A one-dimensional cluster ABC with contact forces

The real line holds one particle A of mass 4, one particle B of mass 1 and one particle C of mass 1. H = Σpᵢ²/2mᵢ + Σgᵢⱼδ(xᵢ − xⱼ) over three pairs (ħ = 1), where g(AB) = −2, g(AC) = 1 and g(BC) = −2. Is ABC stable, and where is the bottom E of its spectrum?

Decimal bounds, including those on the margin of stability, are rounded outwards (lower ones down, upper ones up). Percentages come from the printed bounds.

A pair of reduced mass μ has the cusp exp(−κ|x|), with κ = −μg: κ(AB) = 2 × 4/5 = 8/5, κ(AC) = −1 × 4/5 = −4/5 and κ(BC) = 2 × 1/2 = 1. So AB is bound at −½ × 8/5 × 2 = −8/5 and BC is bound at −½ × 1 × 2 = −1.

Hall–Post: the internal kinetic energy is the sum of the pairs' relative ones with weights (mᵢ + mⱼ)/6, and each weight divides that pair's energy. Dropping the AC repulsion leaves E ≥ −(8/5)/(5/6) − 1/(1/3) = −123/25 = −4.9200.

Barta: E is at least the least Hψ/ψ of any positive ψ. The product ψ of the three cusps cancels every δ, and decays in each gap at the rate a = Σκ of the pairs spanning it. With vᵢ = −∂ᵢ ln ψ/mᵢ, the three orderings up to reflection have
ordering | a | v | Hψ/ψ = −Σ½mv² | probability
ABC | 4/5, 1/5 | −1/5, 3/5, 1/5 | −2/25 − 9/50 − 1/50 = −7/25 | 13/18
ACB | 4/5, 13/5 | −1/5, −9/5, 13/5 | −2/25 − 81/50 − 169/50 = −127/25 | 1/18
BAC | 13/5, 1/5 | −13/5, 3/5, 1/5 | −169/50 − 18/25 − 1/50 = −103/25 | 2/9
The least value, in ACB, proves E ≥ −127/25 = −5.0800. The probabilities go as 1/Πa, and averaging gives E ≤ −7/5 = −1.4000.

The v need not be a gradient. Squaring ∂ᵢ + mᵢvᵢ proves E ≥ −max Σ½mv² whenever the separation speeds of two neighbours, before and after their exchange, add up to at least −2g: 4 for AB, −2 for AC and 4 for BC. The optimum rounds to this, with v reversed and negated in mirror images.
ordering | v | Σ½mv²
ABC | −0.63, 0.85, 1.66 | 2.53285
ACB | −0.02, −1.57, 1.62 | 2.54545
BAC | −2.02, 0.5, 0.05 | 2.54145
In BAC, for instance, BA has 2.52 + 1.48 = 4 with ABC and AC has −0.45 − 1.55 = −2 with BCA. Hence E ≥ −2.54545.

For an upper bound, let the rate in a gap depend freely on the two groups that it separates: a = 1.5 for A–BC, 2.3 for B–AC and 0.8 for C–AB.
ordering | probability | v | Σ½mv² | contacts Σga
ABC | 0.5000 | −0.375, 0.7, 0.8 | 0.8463 | −3 − 1.6 = −4.6
ACB | 0.1739 | −0.375, −0.8, 2.3 | 3.246 | 1.5 − 4.6 = −3.1
BAC | 0.3261 | −2.3, 0.375, 0.8 | 3.246 | −4.6 + 0.8 = −3.8
The unrounded entries give E ≤ −2.0320, and sums of 3, 8 and 24 such functions give −2.1015, −2.1458 and −2.1553 (0.65 s).

Against E ≤ −2.1553, relative gaps are 128% for Hall–Post, 136% for Barta and 18% for the unrounded v, whose bound is −2.5401 (10 ms). Dropping the AC repulsion lowers that to −2.916. Uncertified, the optimum's multipliers (and the trial state) give probability 0.306 (0.440) to ABC, 0.380 (0.366) to BAC and 0.314 (0.194) to ACB, while ⟨δ⟩ is 1.54 (1.53) for AB, 0.04 (0.46) for AC and 1.02 (0.85) for BC.

Thresholds are −8/5 for C + AB, −1 for A + BC and 0 for B + AC. So ABC is stable, by at least 0.5553 and at most 0.9401, against C + AB.